Bottom of the lowest band, from local energies, in a simple cubic lattice with space group P4₃32

A particle in the infinite continuum has H = −∇² + V, where

V = −0.3 C₁ − 0.8 C₂
C₁ = sin(x + y) + sin(x − y) + cyclic
C₂ = cos x cos y cos z + sin x sin y sin z

Lengths are in units of a/2π and energies of (2πħ/a)²/2m, for a cube of side a. Reciprocal vectors G = (h, j, l) have integer entries, and |G|² = h² + j² + l². Bound the least energy E₀, which is measured from V's mean. “+ cyclic” adds the two images, under x → y → z → x, of all the terms before it in its sum.

Bounds are rounded outwards (lower ones down, upper ones up). Percentages come from the printed numbers.

Term by term V ≥ −(0.3×6 + 0.8×2) = −3.4, and subdividing the cell proves V ≥ v = −1.47. To improve on E₀ ≥ −1.47, write H = (∇ + ∇S)†·(∇ + ∇S) + ε, with S real and periodic. Here ε = V + ∇²S − |∇S|² is the local energy of exp(−S). The first term is nonnegative and annihilates exp(−S), so min ε ≤ E₀ ≤ max ε (Barta).

Build S from C₁ and C₂. Each symmetrized wave C below has −∇²C = tC, so its coefficient in ∇Cᵢ·∇Cⱼ is that in CᵢCⱼ times (tᵢ + tⱼ − t)/2.

wave | t | size at most
C₁ | 2 | 6
C₂ | 3 | 2
C₃ = sin 2x sin y + sin 2x cos z + cyclic | 5 | 6
C₄ = sin 2x cos y sin z + cyclic | 6 | 3
C₅ = cos(2x + 2y) + cos(2x − 2y) + cyclic | 8 | 6
C₆ = cos 2x sin 2y sin z − sin 2x cos 2y cos z + cyclic | 9 | 6
C₇ = sin 2x sin 2y sin 2z | 12 | 1

C₁² = 3 + 4 C₄ − (1/2) C₅, so |∇C₁|² = 6 − 4 C₄ + C₅
C₁C₂ = (1/2) C₃ − (1/2) C₆, so ∇C₁·∇C₂ = C₆
C₂² = 1/4 + (1/8) C₅ + (1/4) C₇, so |∇C₂|² = 3/4 − (1/8) C₅ − (3/4) C₇

For S = s₁C₁ + s₂C₂, ε has mean −6 s₁² − 0.75 s₂², and its terms include C₁ times −0.3 − 2 s₁ and C₂ times −0.8 − 3 s₂.

The coefficients −0.15 and −4/15 would make ∇²S cancel V. Tuned for a term-by-term estimate, S = −0.15 C₁ − 0.26 C₂ gives
ε = −0.1857 − 0.02 C₂ + 0.09 C₄ − 0.01405 C₅ − 0.078 C₆ + 0.0507 C₇.
The waves add up to at most 0.9130 in size, so E₀ ≥ −1.099.

Tuned for the true minimum, S = −0.13 C₁ − 0.23 C₂ gives
ε = −0.141075 − 0.04 C₁ − 0.11 C₂ + 0.0676 C₄ − 0.0102875 C₅ − 0.0598 C₆ + 0.039675 C₇.
At (0, 0, 0), ε ≈ −0.313, and subdivision proves −0.324 ≤ ε ≤ 0.17 everywhere.

Since min ε is concave in S, it can be maximized numerically, and then proved by subdivision. The listed waves join S in order of their terms' sizes in the last ε above. The shortfall is measured from the upper end of −0.17956 ≤ E₀ ≤ −0.17955, which Ritz's method and a Schur complement give in 669 fully symmetric functions (the ground state is positive, so it has that symmetry).

waves in S | rounded coefficients of C₁, C₂ | E₀ ≥ | relative shortfall | time
C₁ and C₂ | −0.13, −0.22 | −0.323 | 80% | 0.1 s
+ C₄, C₆ | −0.14, −0.26 | −0.233 | 30% | 3.0 s
+ C₃, C₅, C₇ | −0.14, −0.26 | −0.201 | 12% | 6.1 s
+ 7 more from the previous row's ε | −0.14, −0.26 | −0.1836 | 2.3% | 0.99 s

The dual of the first row minimizes the energy over densities subject only to the uncertainty relation ⟨−∇²⟩ ≥ ⟨C₁⟩²/⟨6 − 4 C₄ + C₅⟩ and those for other mixtures of C₁ and C₂. These means are uncertified:

mean of | relaxed density | ground state
C₁ | 1.2 | 0.8
C₂ | 0.24 | 0.13
−∇² | 0.24 | 0.16

Second-order perturbation theory gives −0.3²×3/2 − 0.8²×(1/4)/3 ≈ −0.1883, which is provably too low, by about 4.9% of |E₀|.